Effective mass along ∇x from the ground state's density, in a hexagonal lattice with space group P6̄m2

In the infinite continuum, H = −∇² + (∇²√ρ)/√ρ has ground state √ρ, where

ρ = 1 − 0.15 C₁ + 0.1 C₂
C₁ = sin x − sin y − sin(x − y)
C₂ = [sin x − sin y − sin(x − y)] cos z

The coordinates are the phases of the reciprocal basis vectors, in which ∇² = ∂x² + ∂x∂y + ∂y² + 1.5∂z². For small k along ∇x the lowest band is φ|k|². Bound φ = m/m*, which is also a mean-field condensate's superfluid fraction at this density.

Bounds are rounded outwards (lower ones down, upper ones up). Percentages come from the printed numbers.

For periodic u, the state √ρ exp(iκ(x + u)) has energy κ²J, where J = ⟨ρ|∇(x + u)|²⟩ is a mean over the cell. The best u is exact to order κ², so φ = min J. Subdividing the cell proves 0.35 ≤ ρ ≤ 1.65, so φ ≥ 0.35. By Cauchy–Schwarz, any conserved current also gives a lower bound. A uniform one gives φ ≥ 1/⟨1/ρ⟩ ≥ 0.95. At fixed x, ρ averages to 1 − 0.15 sin x, so the best u(x) gives the harmonic mean of that, φ ≤ 0.989.

Any u has a residual r = ∇·ρ∇(x + u), and correcting it would lower J by exactly ⟨r (−∇·ρ∇)⁻¹ r⟩. Replacing ρ there by its extremes puts the minimum between J − R/0.35 and J − R/1.65, where R = ⟨r (−∇²)⁻¹ r⟩. These 19 waves are needed, with −∇²f = tf:

wave | t | mean square
f₁ = cos x | 1 | 1/2
f₂ = cos y + cos(x − y) | 1 | 1
f₃ = cos x cos z | 2.5 | 1/4
f₄ = cos y cos z + cos(x − y) cos z | 2.5 | 1/2
f₅ = sin x | 1 | 1/2
f₆ = sin y + sin(x − y) | 1 | 1
f₇ = sin x cos z | 2.5 | 1/4
f₈ = sin y cos z + sin(x − y) cos z | 2.5 | 1/2
f₉ = sin(2x − y) + sin(x + y) | 3 | 1
f₁₀ = sin 2x | 4 | 1/2
f₁₁ = sin 2y + sin(2x − 2y) | 4 | 1
f₁₂ = sin(2x − y) cos z + sin(x + y) cos z | 4.5 | 1/2
f₁₃ = sin 2x cos z | 5.5 | 1/4
f₁₄ = sin 2y cos z + sin(2x − 2y) cos z | 5.5 | 1/2
f₁₅ = sin x cos 2z | 7 | 1/4
f₁₆ = sin y cos 2z + sin(x − y) cos 2z | 7 | 1/2
f₁₇ = sin(2x − y) cos 2z + sin(x + y) cos 2z | 9 | 1/2
f₁₈ = sin 2x cos 2z | 10 | 1/4
f₁₉ = sin 2y cos 2z + sin(2x − 2y) cos 2z | 10 | 1/2

∇x·∇C₁ = f₁ − 0.5 f₂ and ∇x·∇C₂ = f₃ − 0.5 f₄. So u = 0 has r = −0.15 f₁ + 0.075 f₂ + 0.1 f₃ − 0.05 f₄ and R = 0.15²×(1/2)/1 + 0.075²×1/1 + 0.1²×(1/4)/2.5 + 0.05²×(1/2)/2.5 ≈ 0.01838, giving 0.947 ≤ φ ≤ 0.989, which gains nothing from below. Next vary u in f₁, f₂, f₃ and f₄.

−∇·(C₁∇f₁) = (1/4) f₆ − (3/4) f₉ + f₁₀
−∇·(C₂∇f₁) = (1/4) f₈ − (3/4) f₁₂ + f₁₃
−∇·(C₁∇f₂) = −(1/2) f₅ + (1/4) f₆ + (3/4) f₉ − f₁₁
−∇·(C₂∇f₂) = −(1/2) f₇ + (1/4) f₈ + (3/4) f₁₂ − f₁₄
−∇·(C₁∇f₃) = f₈ − (3/2) f₁₂ + (7/4) f₁₃
−∇·(C₂∇f₃) = (1/8) f₆ − (3/8) f₉ + (1/2) f₁₀ + (7/8) f₁₆ − (9/8) f₁₇ + (5/4) f₁₈
−∇·(C₁∇f₄) = −2 f₇ + f₈ + (3/2) f₁₂ − (7/4) f₁₄
−∇·(C₂∇f₄) = −(1/4) f₅ + (1/8) f₆ + (3/8) f₉ − (1/2) f₁₁ − (7/4) f₁₅ + (7/8) f₁₆ + (9/8) f₁₇ − (5/4) f₁₉

With coefficients c₁, c₂, c₃ and c₄, J = 1 + 0.15 c₁ − 0.15 c₂ − 0.05 c₃ + 0.05 c₄ + 0.5 c₁² + c₂² + 0.625 c₃² + 1.25 c₄². Near its minimum, u = −0.15 f₁ + 0.07 f₂ + 0.04 f₃ − 0.02 f₄ has J ≈ 0.98165 and
r = 0.005 f₂ − 0.00575 f₅ − 0.00325 f₆ + 0.0095 f₇ + 0.005 f₈ + 0.027 f₉ − 0.0245 f₁₀ − 0.0115 f₁₁ − 0.03 f₁₂ + 0.0255 f₁₃ + 0.01225 f₁₄ − 0.0035 f₁₅ − 0.00175 f₁₆ + 0.00675 f₁₇ − 0.005 f₁₈ − 0.0025 f₁₉.
Then R ≈ 0.000565 (its largest parts being 43% from f₉, 18% from f₁₂ and 13% from f₁₀), so 0.9800 ≤ φ ≤ 0.9814. The best u has the symmetry of ∇x·∇ρ, and all such waves up to a cutoff give:

symmetrized waves in u | J ≤ | φ ≥ | φ ≤ | width/(1 − φ) | time
9 with t ≤ 2.5 | 0.9816 | 0.9800 | 0.9813 | 6.8% | 1 ms
23 with t ≤ 5.5 | 0.981036 | 0.980951 | 0.981018 | 0.35% | 1 ms
55 with t ≤ 10.5 | 0.9810018 | 0.9809945 | 0.9810003 | 0.031% | 10 ms
130 with t ≤ 20.5 | 0.98099860 | 0.98099837 | 0.98099855 | 0.00095% | 3 ms

So 1.01936949 ≤ m*/m ≤ 1.01936969. Second order in ρ − 1 gives 1 − 0.01838, which is provably too high, by about 3.3% of 1 − φ. Along ∇z, φ lies in [0.9951, 0.9952], so that direction is lighter.

Changing the modulation gives:

ρ | second order | certified φ
1 − 0.075 C₁ + 0.05 C₂ | 0.9954 | [0.9953, 0.9954]
1 + 0.1 C₂ | 0.9985 | [0.9984, 0.9985]
1 − 0.15 C₁ | 0.9831 | [0.9827, 0.9828]